Stark shift of singlet BrCI at 10 kV/cm

Treat singlet BrCI as a rigid rotor with principal axes a, b and c, ignoring nuclear spin. Its calculated dipole (B3LYP/def2-TZVPPD) is 0.17 D along the a axis and 1.11 D along the b axis. With no angular momentum about the field, a state is a function of the field's direction n = (x, y, z) in the frame (a, b, c). In GHz, with its rounded rotational constants, a coupling of 0.5034 per D·kV/cm and L = −i n×∇ on the unit sphere,

H = 35.61 L_x² + 0.9361 L_y² + 0.9121 L_z² − 0.86x − 5.59y.

Bound its lowest eigenvalue E, and how well 10 kV/cm orients the dipole. All claims are about this model, not about experiment.

Bounds, including derived ones and any figure marked "at least", are rounded outwards (lower ones down, upper ones up), and the field term's minimum is rounded down. Gaps and percentages come from the printed bounds.

The field term alone gives E ≥ −5.65577. To use the kinetic energy, take Barta's bound E ≥ min Hψ/ψ with ψ = exp(k·n). The linear part of this local energy is (1.8482k_x − 0.86)x + (36.5221k_y − 5.59)y, when k_z = 0, and the rest is −35.61(n×k)_x² − 0.9361(n×k)_y² − 0.9121(n×k)_z². Cancelling the linear part, with k ≈ (0.465, 0.153, 0), proves E ≥ −1.037. The better choice k = (0.3, 0.14, 0) has

Hψ/ψ ≈ −0.3055x − 0.4769y − 0.0179x² + 0.0766xy − 0.0821y² − 0.7822z².

Add 0.783(x² + y² + z² − 1), which is zero, and complete the squares:

0.7651(x + 0.05007y − 0.1997)² + 0.699(y − 0.3302)² + 0.000795z² − 0.8897.

Done in exact fractions, this gives E ≥ −0.890.

From above, k = (0.4, 0.15, 0) has |⟨n⟩| = coth 2|k| − 1/(2|k|) = 0.271838, with |k| = 0.427200, and energy (0.271838/0.427200)(0.9241·0.4² + 18.26105·0.15² − 0.86·0.4 − 5.59·0.15). Hence E ≤ −0.3969.

For a convergent ladder, keep the spherical harmonics up to J, and within the rest replace the field term by its minimum, about −5.65577. That lowers H and leaves only shell J + 1 coupled; higher shells lie above 0.9121(J + 2)(J + 3) − 5.65577. At J = 0 the coupled levels solve E = −0.86²/[3(−3.808 − E)] − 5.59²/[3(30.866 − E)], the rest of shell 1 lies at 30.890, and the bound is the least of all these.

J | lower | Ritz (upper) | gap/|E| | time
0 | −3.9 | 0 | 972% | 5 ms
1 | −0.406 | −0.392 | 3.5% | 5 ms
2 | −0.40130 | −0.40117 | 0.032% | 6 ms
3 | −0.40123917 | −0.40123850 | 0.00017% | 7 ms
4 | −0.40123909 | −0.40123907 | 5.0×10⁻⁶% | 8 ms

So the exponentials miss E by 122% from below and 1.1% from above, and the ladder passes them at J = 1 and J = 2. Second-order perturbation theory, −(0.86²/1.8482 + 5.59²/36.5221)/3 = −0.4186, is too low by at least 0.017. Harmonic libration about the field, with quanta 3.212 and 19.84, gives half their sum less 5.65577, or 5.8702, too high by at least 6.2. Taken alone, the dipole along a gives [−0.12706, −0.12705] and the dipole along b gives [−0.28616, −0.28615]; their sum is too low by at least 0.011.

E is concave in the field, and its slope against the relative field is −√(0.86² + 5.59²)⟨cos⟩, for the angle between dipole and field. At 9.9 and 10.1 kV/cm it is at least −0.393541 and −0.409006, against at most −0.401239 midway. So (−0.393541 + 0.401239)/0.01 ≤ √(0.86² + 5.59²)⟨cos⟩ ≤ (−0.401239 + 0.409006)/0.01, and for singlet BrCI ⟨cos⟩ lies in [0.1361, 0.1374]. The last Ritz state has ⟨n⟩ = (0.258, 0.099, 0), uncertified, for a dipole along (0.152, 0.988, 0). The next eigenvalue of this H, 1.8482 above E without a field, lies in [1.744176, 1.744177] by the last row's matrices, which is 2.14541 to 2.14542 above it.

Gaps and ratios use the printed bounds unless stated. Intermediate decimals and uncertified values are each rounded from full precision, but the libration estimate uses the printed ones. The comparisons with E use the table's best bounds, which are tighter than the worked exponentials'.